The order of the low levels of LiHe₂H⁶⁺ (line with spacings R, 2R and R, R = 1.25 bohr)

Two electrons move in the continuum around fixed nuclei: He(1), He(2), Li and H lie on a line in that order, with spacings R, 2R and R, where R = 1.25. In atomic units Ĥ = h₁ + h₂ + 1/r₁₂, with h = −∇²/2 − 2/r_He(1) − 2/r_He(2) − 3/r_Li − 1/r_H. Energies omit the nuclear repulsion, 3/1.25 + 4/1.25 + 6/2.5 + 2/3.75 + 6/3.75 + 2/5 ≈ 10.533. The point group is C∞v, of whose rotations about the z axis only multiples of 45° are used to sort the states. Levels are numbered 1¹Σ⁺, 2¹Σ⁺, … in each sector. How much of their order can be proved?

Bounds are rounded outwards (lower ones down, upper ones up). Gaps come from the printed numbers.

The states of h below −1.96 are counted by the eigenvalues above 1 of its Birman–Schwinger kernel. Expanding that in 1540 Sturmians, with a bound on the rest, shows that eigenvalue number 16 is at most 0.982, so there are only 15: 7×σ + 3×π + δ. Gaussian orbitals |i⟩ approximate those, and 6×σ + 3×π more allow for correlation. Bounds on their residuals prove h ≥ Σ eᵢ|i⟩⟨i| − 1.96(1 − P), where P projects on all 27. These are the main ones used below, with their radius about the centre of charge, their mean inverse distance from each kind of centre (which shows where they sit) and their e:

orbital | √⟨r²⟩ | ⟨1/r_He(1)⟩ | ⟨1/r_He(2)⟩ | ⟨1/r_Li⟩ | ⟨1/r_H⟩ | e
1σ | 1.53 | 0.27 | 0.40 | 3.00 | 0.81 | −6.642
2σ | 1.71 | 1.24 | 1.77 | 0.36 | 0.25 | −5.239
3σ | 2.06 | 1.60 | 1.14 | 0.38 | 0.25 | −4.048
4σ | 2.33 | 0.33 | 0.46 | 0.89 | 1.21 | −3.338
1π | 1.9 | 0.36 | 0.52 | 0.72 | 0.48 | −3.035
5σ | 2.1 | 0.40 | 0.63 | 0.88 | 0.59 | −2.989

Without repulsion a configuration has its bare energy, the sum of its e. A state with an electron outside P is only known to lie above −6.642 − 1.96 = −8.602, a ceiling on every bound from these orbitals. Bazley's projection restores part of the repulsion: by Cauchy–Schwarz, 1/r₁₂ is at least the operator that is (Q r₁₂ Q)⁻¹ on a set Q of configurations and 0 elsewhere, so that replacement lowers every level. Here Q holds all 729 products, and the true Ĥ in the same space gives upper bounds (23 s). Each gap is relative to the level's distance below the one-electron ion at −6.637.

level | leading configuration (uncertified) | its bare energy | lower | upper | gap
1¹Σ⁺ | (1σ)² 61% | −6.642 − 6.642 = −13.284 | −11.724 | −11.570 | 3.1%
1³Σ⁺ | 1σ 2σ over 99% | −6.642 − 5.239 = −11.881 | −11.532 | −11.521 | 0.23%
2¹Σ⁺ | 1σ 2σ 62% | −6.642 − 5.239 = −11.881 | −11.525 | −11.490 | 0.72%
2³Σ⁺ | 1σ 3σ 98% | −6.642 − 4.048 = −10.690 | −10.339 | −10.327 | 0.33%
3¹Σ⁺ | 1σ 3σ 97% | −6.642 − 4.048 = −10.690 | −10.333 | −10.319 | 0.38%
4¹Σ⁺ | (2σ)² 96% | −5.239 − 5.239 = −10.478 | −9.453 | −9.383 | 2.5%
3³Σ⁺ | 1σ 4σ 94% | −6.642 − 3.338 = −9.980 | −9.269 | −9.234 | 1.3%
5¹Σ⁺ | 1σ 4σ 85% | −6.642 − 3.338 = −9.980 | −9.190 | −9.131 | 2.4%
1³Π | 1σ 1π 65% | −6.642 − 3.035 = −9.677 | −9.186 | −9.169 | 0.67%
1¹Π | 1σ 1π 58% | −6.642 − 3.035 = −9.677 | −9.179 | −9.160 | 0.75%
4³Σ⁺ | 1σ 5σ 92% | −6.642 − 2.989 = −9.631 | −9.046 | −9.019 | 1.1%

The same calculation puts every other level at −8.949 or above, so exactly 5·1 + 1·2 + 4·3 + 1·6 = 25 states lie lower, counting each level's spin and spatial degeneracy. The proved order is 1¹Σ⁺ < {1³Σ⁺, 2¹Σ⁺} < {2³Σ⁺, 3¹Σ⁺} < 4¹Σ⁺ < 3³Σ⁺ < {5¹Σ⁺, 1³Π, 1¹Π} < 4³Σ⁺, with overlapping enclosures in braces.

Separate Temple–Lehmann bounds with correlated Gaussians narrow 1¹Σ⁺ to [−11.58388, −11.57934], 1³Σ⁺ to [−11.5217534, −11.5216533] and 1³Π to [−9.17387, −9.17110].

Where one configuration makes up at least half of both a triplet and a singlet of the same symmetry, the best of these enclosures test Hund's rule. The means are those of the pure configuration in each spin:

configuration | levels | ⟨r₁₂⟩ | ⟨1/r₁₂⟩ | singlet − triplet | lower level
1σ 2σ | 1³Σ⁺, 2¹Σ⁺ | 2.99, 2.98 | 0.355, 0.358 | [−0.0033467, 0.0317534] | undecided
1σ 3σ | 2³Σ⁺, 3¹Σ⁺ | 3.19, 3.18 | 0.363, 0.376 | [−0.006, 0.020] | undecided
1σ 4σ | 3³Σ⁺, 5¹Σ⁺ | 1.60, 1.48 | 0.764, 0.927 | [0.044, 0.138] | triplet
1σ 1π | 1³Π, 1¹Π | 1.93, 1.85 | 0.646, 0.740 | [−0.00790, 0.01387] | undecided